Ising model on the garnet lattice, with J₁, J₂, J₃ and h

The infinite garnet lattice has sites (0,2,−3), (−1,0,−2), (3,0,−2), (0,−2,−1), (2,−3,0), (−2,−1,0), (2,1,0), (−2,3,0), (0,2,1), (−3,0,2), (1,0,2), (0,−2,3), repeated with periods (4,4,4), (4,−4,4) and (−4,4,4), with metric R² = x² + y² + z². Each site has a spin σ = ±1, and H = Σ J σᵢσⱼ − Σ h σᵢ, counting each pair once, with couplings labelled by symmetry class.

class | R² | example | pairs per site
1 | 6 | (2,1,0) to (0,2,1) | 2
2 | 14 | (−2,−1,0) to (0,2,1) | 4
3 | 16 | (2,−3,0) to (2,1,0) | 1

Bound the ground-state energy per site, E₀, for (J₁, J₂, J₃, h) = (4, −1, 1, 5), (20, −3, −5, 49), (3, 1, 1, 19) and (5, 2, 1, 3).

With spatial averages M = ⟨σ⟩ and C = ⟨σᵢσⱼ⟩, the energy per site is E = 2J₁C₁ + 4J₂C₂ + J₃C₃ − hM. An inequality that holds in every state of a small cluster can be averaged over all the cluster's symmetry images. That makes it a linear constraint on these moments in any configuration, periodic or not. Below, a, b, c, … are the values on a cluster's sites, in order, and brackets give the classes of their pairs. Each step adds a constraint that the last optimum violates, and minimizes E again. The steps were picked from a wider search, with the final certificate known.

For (4, −1, 1, 5), E = −5M + 8C₁ − 4C₂ + C₃. Term by term, E ≥ −18 at the moments (M, C₁, C₂, C₃) = (1, −1, 1, −1).
On the pair a (2,1,0), b (0,2,1) [in class 1], L₁ = ⟨(1−a)(1−b)⟩ = 1 − 2M + C₁ ≥ 0. It was −2 at the last optimum; now linear programming gives E ≥ −13 at (0, −1, 1, −1).
On the triangle a (−2,−1,0), b (0,2,1), c (1,0,2) [bc in class 1; ab, ac in 2], ⟨(b+c−a)²⟩ = 3 + 2C₁ − 4C₂ ≥ 1, as the sum is odd, so L₂ = 1 + C₁ − 2C₂ ≥ 0. It was −2; now E ≥ −9 at (0, −1, 0, −1).
On (2,1,0), (0,2,1), (1,0,2) [all pairs in class 1], (a+b+c)² ≥ 1 gives L₃ = 1 + 3C₁ ≥ 0. It was −2; now E ≥ −20/3 at (1/3, −1/3, 1/3, −1).
On (2,−3,0), (2,1,0) [in class 3], L₄ = ⟨(1−a)(1−b)⟩ = 1 − 2M + C₃ ≥ 0. It was −2/3; now E ≥ −6 at (1/3, −1/3, 1/3, −1/3).
The certificate is E + 6 = (3/2)L₁ + 2L₂ + (3/2)L₃ + L₄, in which no term is negative. From above, a search of periodic cells suggests σ = −1 only where 3x + y ≡ 5, 7 mod 8 (12-site cell). Per cell 16 of 24, 16 of 48 and 8 of 12 pairs are antiparallel, which matches the optimum, so E₀ = −6.
Relative to the ordering energy (a uniformly random configuration’s energy minus this one’s), 6, the gap went 200%, 117%, 50%, 11%, 0, and dropping one constraint reopens it to 33% (L₁), 44% (L₂), 50% (L₃) or 11% (L₄). For general couplings the multipliers are (h − 2J₃)/2 on L₁, −2J₂ on L₂, (4J₁ + 4J₂ + 2J₃ − h)/6 on L₃ and J₃ on L₄. Varying J₃ alone, the proof holds for 0 ≤ J₃ ≤ 5/2. Above 5/2 the structure is beaten by σ = −1 only at (−1,0,−2), (−2,3,0), (2,5,0), (0,2,1), (5,0,2), (0,−2,3), with periods (4,4,4), (4,−4,4), (−4,4,4) (12-site cell), with moments (0, −1/3, 1/3, −1).

For (20, −3, −5, 49), E = −49M + 40C₁ − 12C₂ − 5C₃. With L₁ to L₄, E ≥ −116/3 at (1/3, −1/3, 1/3, 1).
On (2,−3,0), (2,1,0), (1,0,2) [bc in 1; ac in 2; ab in 3], (b+c−a)² ≥ 1 gives L₅ = 1 + C₁ − C₂ − C₃ ≥ 0. It was −2/3; now E ≥ −106/3 at (1/3, −1/3, 1/3, 1/3).
On a (−1,0,−2), b (−2,−1,0), c (2,1,0), d (−2,3,0), e (0,2,1), f (−3,0,2), g (1,0,2), add these lines, whose means follow the arrows:
  2(bf + de) + ab + cg + eg → 7C₁
  −(ad + ae + bg) − 2(be + df + ef) → −9C₂
  −fg − 2bd → −3C₃
  af − cd → 0, in a further class 4′, with R² = 20
Over 2⁷ states the least sum is −5, so L₆ = 5 + 7C₁ − 9C₂ − 3C₃ ≥ 0. It was −4/3; now E ≥ −304/9 at (1/3, −1/3, 1/9, 5/9).
The certificate is E + 304/9 = (49/2)L₁ + (35/18)L₃ + (3/2)L₅ + (7/6)L₆. Take σ = −1 only where z ≡ 0 mod 3 (36-site cell). Per cell 48 of 72, 64 of 144 and 8 of 36 pairs are antiparallel, which matches the optimum, so E₀ = −304/9.
Relative to the ordering energy, 304/9, the gap went 14%, 4.6%, 0, and dropping one constraint reopens it to 88% (L₁), 12% (L₃), 1.3% (L₅) or 4.6% (L₆). The simpler choice of σ = −1 only where 3x + y ≡ 5, 7 mod 8 (12-site cell) has moments (1/3, −1/3, 1/3, −1/3), so the certificate's nonzero terms are L₅ = 2/3 and L₆ = 2/3, and it lies (3/2)·(2/3) + (7/6)·(2/3) = 16/9 above the lower bound.

For (3, 1, 1, 19), E = −19M + 6C₁ + 4C₂ + C₃. With L₁ to L₆, E ≥ −16 at (1, 1, −1, 1).
On (−2,−1,0), (0,2,1) [in class 2], L₇ = ⟨(1−a)(1−b)⟩ = 1 − 2M + C₂ ≥ 0. It was −2; now E ≥ −10 at (1/3, −1/3, −1/3, −1/3).
On the tetrahedron a (0,−2,−1), b (2,−3,0), c (2,1,0), d (1,0,2) [ab, cd in 1; ac, ad, bd in 2; bc in 3], ⟨(a+b+c+d−1)²⟩ = 5 − 8M + 4C₁ + 6C₂ + 2C₃ ≥ 1, so L₈ = 2 − 4M + 2C₁ + 3C₂ + C₃ ≥ 0. It was −4/3; now E ≥ −19/2 at (1/2, 0, 0, 0).
On a (3,0,−2), b (0,−2,−1), c (2,−3,0), d (2,1,0), e (4,−2,1), f (0,2,1), g (1,0,2), k (5,0,2), l (4,2,3), m (2,−1,4), add:
  −2(b + f + l) − 3(a + m) − 7(c + d + g + k) − 8e → −48M
  2(ce + dg + ek) + ad + bc + df + fg + gm + kl → 12C₁
  2(ae + cg + de + dk + eg + em) + ab + ac + bd + gl + km + lm → 18C₂
  2(cd + gk) → 4C₃
  2ck − (af + fm) → 0, in a further class 5, with R² = 22
  cf + fk − (al + bm) → 0, in a further class 6, with R² = 30
Over 2¹⁰ states the least sum is −22, so L₉ = 11 − 24M + 6C₁ + 9C₂ + 2C₃ ≥ 0. It was −1; now E ≥ −46/5 at (3/5, 1/5, 1/5, 1/5).
The certificate is E + 46/5 = (21/5)L₁ + (2/5)L₄ + (13/10)L₇ + (3/10)L₉. Take σ = −1 only at (0,2,−7), (0,−2,−5), (3,0,−2), (5,4,−2), (0,2,1), (0,−2,3), (4,2,3), (4,−2,5), (2,1,8), (−2,3,8), (0,−2,11), (0,2,13), with periods (8,0,0), (0,8,0), (4,4,20) (60-site cell). Per cell 48 of 120, 96 of 240 and 24 of 60 pairs are antiparallel, which matches the optimum, so E₀ = −46/5.
Relative to the ordering energy, 46/5, the gap went 74%, 8.7%, 3.3%, 0, and dropping one constraint reopens it to 14% (L₁), 8.7% (L₄), 6.3% (L₇) or 3.3% (L₉). As M = 3/5 − (3/5)L₁ − (1/5)L₄ − (9/10)L₇ + (1/10)L₉, any configuration within ε of E₀ has 3/5 − (9/13)ε ≤ M ≤ 3/5 + (1/3)ε.

For (5, 2, 1, 3), E = −3M + 10C₁ + 8C₂ + C₃. With L₁ to L₉, E ≥ −31/3 at (−2/3, −1/3, −1, −1).
On the sites of L₂, (a+b+c)² ≥ 1 gives L₁₀ = 1 + C₁ + 2C₂ ≥ 0. It was −4/3; now E ≥ −13/2 at (−1/6, −1/3, −1/3, −1).
On the sites of L₅, (a+b+c)² ≥ 1 gives L₁₁ = 1 + C₁ + C₂ + C₃ ≥ 0. It was −2/3; now E ≥ −19/3 at (0, −1/3, −1/3, −1/3).
On a (2,−1,−4), b (0,2,−3), c (−1,0,−2), d (3,0,−2), e (1,4,−2), f (0,−2,−1), g (−4,2,−1), k (2,−3,0), l (−2,−1,0), m (2,1,0), o (−2,3,0), p (4,−2,1), r (0,2,1), s (−1,−4,2), t (−3,0,2), u (1,0,2), v (0,−2,3), w (−2,1,4), add:
  −4(a + b + d + e + g + k + o + p + s + t + v + w) − 16(c + f + l + m + r + u) → −144M
  15(cf + cl + fl + mr + mu + ru) + 6(bc + dm + fk + lt + or + uv) + 4(ad + be + go + kp + sv + tw) → 150C₁
  16(cm + cr + fm + fu + lr + lu) + 6(bm + co + df + ku + lv + rt) + 4(ab + ac + af + bd + bo + cg + dk + dp + em + eo + er + fs + gl + gt + ks + kv + ls + mp + ot + pu + rw + tv + uw + vw) → 228C₂
  8(br + cd + fv + km + lo + tu) → 48C₃
  8(cu + fr + lm) − 4(ak + bg + de + ow + pv + st) → 0, in a further class 4, with R² = 20
Over 2¹⁸ states the least sum is −126, so L₁₂ = 21 − 24M + 25C₁ + 38C₂ + 8C₃ ≥ 0. It was −8/3; now E ≥ −6 at (1/3, −1/3, −1/3, 1).
The certificate is E + 6 = (7/4)L₃ + (13/8)L₁₀ + (1/8)L₁₂. Take σ = −1 only where y ≡ 1 mod 2 (12-site cell). Per cell 16 of 24, 32 of 48 and 0 of 12 pairs are antiparallel, which matches the optimum, so E₀ = −6.
Relative to the ordering energy, 6, the gap went 72%, 8.3%, 5.6%, 0, and dropping one constraint reopens it to 45% (L₃), 36% (L₁₀) or 5.6% (L₁₂). For general couplings the multipliers are (8J₁ − 8J₂ − 6J₃ + h)/12 on L₃, h − 3J₃ on L₈, (16J₂ − 40J₃ + 7h)/8 on L₁₀ and (4J₃ − h)/8 on L₁₂. Varying h alone, the proof holds for 3 ≤ h ≤ 4.

The searches whose results were kept took 3 s.